The one-dimensional exponential model of [H–He–H]⁺

Three electrons on a continuous line repel by w(r) = exp(−r/2), in atomic units. Fixed nuclei of charges 1, 2 and 1 at x = −2.75, 1.25 and 2.75 attract each with v(x) = −exp(−|x + 2.75|/2) − 2 exp(−|x − 1.25|/2) − exp(−|x − 2.75|/2). E is the lowest doublet. Nuclear repulsion is not included.

Bounds, including those on v, orbital energies and Onsager's cost, are rounded outwards (lower ones down, upper ones up). Gaps and the percentage recovered come from the printed numbers.

Cutting the line at ±11 with Neumann conditions can only lower E, and v ≥ −0.033 outside. With one, two or three electrons out there, their repulsion dropped and the rest bounded as below, the energy is at least −3.313 − 0.033 = −3.346, −1.973 − 2 × 0.033 = −2.039 or −3 × 0.033 = −0.099. So a lower bound for |x| < 11 holds on the whole line, up to −3.346.

At the nuclei, v(−2.75) = −1 − 2 exp(−2) − exp(−2.75) = −1.335, v(1.25) = −exp(−2) − 2 − exp(−0.75) = −2.608 and v(2.75) = −exp(−2.75) − 2 exp(−0.75) − 1 = −2.009. Inside the cuts, orbitals 1 to 5 have energies of at least −1.973, −1.282, −0.979, −0.664, −0.375. Dropping w gives E ≥ −2 × 1.973 − 1.282 = −5.228.

Onsager: w is positive definite, so the three electrons with countercharges 0.6, 1.2 and 0.7 at −2.75, 1.25 and 2.75 have energy ≥ 0, self-terms included. In place of their repulsion, v becomes −0.4 exp(−|x + 2.75|/2) − 0.8 exp(−|x − 1.25|/2) − 0.3 exp(−|x − 2.75|/2), at a cost of ½(3 + 0.6² + 1.2² + 0.7²)w(0) + 0.84w(1.5) + 0.72w(4) + 0.42w(5.5) ≤ 3.167. The new levels inside the cuts give E ≥ −2 × 0.660 − 0.358 − 3.167 = −4.845, recovering 31% of w's effect (about 1.23).

A preliminary trial state gives E ≤ −3.99. Bazley's inequality w ≥ P[P(w + c)⁻¹P]⁻¹P − c holds for any projection P and shift c > 0. If P keeps the orbital products with energy under the cutoff −3.99 + 3c, all others stay at or above −3.99, and a finite matrix gives the bound. Projected singly, the pairs in the orbitals (1,1,2), even or odd under exchange, would trade means for harmonic means:
pair | number | ⟨w⟩ | 1/⟨1/(w + 0.2)⟩ − 0.2
(1,1) even | 1 | 0.663 | 0.606
(1,2) odd | 1.5 | 0.482 − 0.099 ≈ 0.383 | 0.336
(1,2) even | 0.5 | 0.482 + 0.099 ≈ 0.581 | 0.495
First order is about −5.228 + 0.663 + 1.5 × 0.383 + 0.5 × 0.581 ≈ −3.700. The cutoff −3.39 keeps 23 doublets and gives −4.011. The best trial state's main configurations in the first eight orbitals have these uncertified weights.
orbitals | energy | in that matrix's lowest state | in the best trial state
(1,1,3) | −2 × 1.973 − 0.979 = −4.925 | 0.5351 | 0.5317
(1,1,2) | −2 × 1.973 − 1.282 = −5.228 | 0.3009 | 0.3004
(1,1,4) | −2 × 1.973 − 0.664 = −4.610 | 0.1199 | 0.1167
(1,2,3) | −1.973 − 1.282 − 0.979 = −4.234 | 0.0271 | 0.0272
(1,1,5) | −2 × 1.973 − 0.375 = −4.321 | 0.0062 | 0.0057
(1,3,4) | −1.973 − 0.979 − 0.664 = −3.616 | 0.0033 | 0.0050
(2,2,3) | −2 × 1.282 − 0.979 = −3.543 | 0.0028 | 0.0042
all others | – | 0.0047 | 0.0091

Rayleigh–Ritz with walls at ±11 gives upper bounds, and gaps are relative to w's effect, 1.23.
c | cutoff | Neumann states | lower | upper | gap | time
0.2 | −3.39 | 23 | −4.011 | −3.987 | 2.0% | 60 ms
0.5 | −2.49 | 79 | −3.9992 | −3.9927 | 0.53% | 60 ms
1 | −0.99 | 336 | −3.9962 | −3.9941 | 0.17% | 0.12 s
1.5 | 0.51 | 881 | −3.99537 | −3.99445 | 0.075% | 0.40 s
So −3.99537 ≤ E ≤ −3.99445. The trial state has ⟨Σw⟩ ≈ 0.937 and largest natural occupations 1.980, 0.999, 0.018, 0.003, with 0.91, 1.33 and 0.76 electrons nearest to x = −2.75, 1.25 and 2.75.

Moving the three nuclei gives:
spacings | nuclear repulsion | that plus E
3, 0.5 | 2w(0.5) + 2w(3) + w(3.5) = 2.1776 | [−2.4275, −2.4261]
3.5, 1 | 2w(1) + 2w(3.5) + w(4.5) = 1.6660 | [−2.6365, −2.6340]
4, 1.5 | 2w(1.5) + 2w(4) + w(5.5) = 1.279332 | [−2.71604, −2.71511]
4.5, 2 | 2w(2) + 2w(4.5) + w(6.5) = 0.9853 | [−2.7313, −2.7296]
5.5, 3 | 2w(3) + 2w(5.5) + w(8.5) = 0.5884 | [−2.6894, −2.6869]
So along this path the total has a local minimum between (4, 1.5) and (5.5, 3).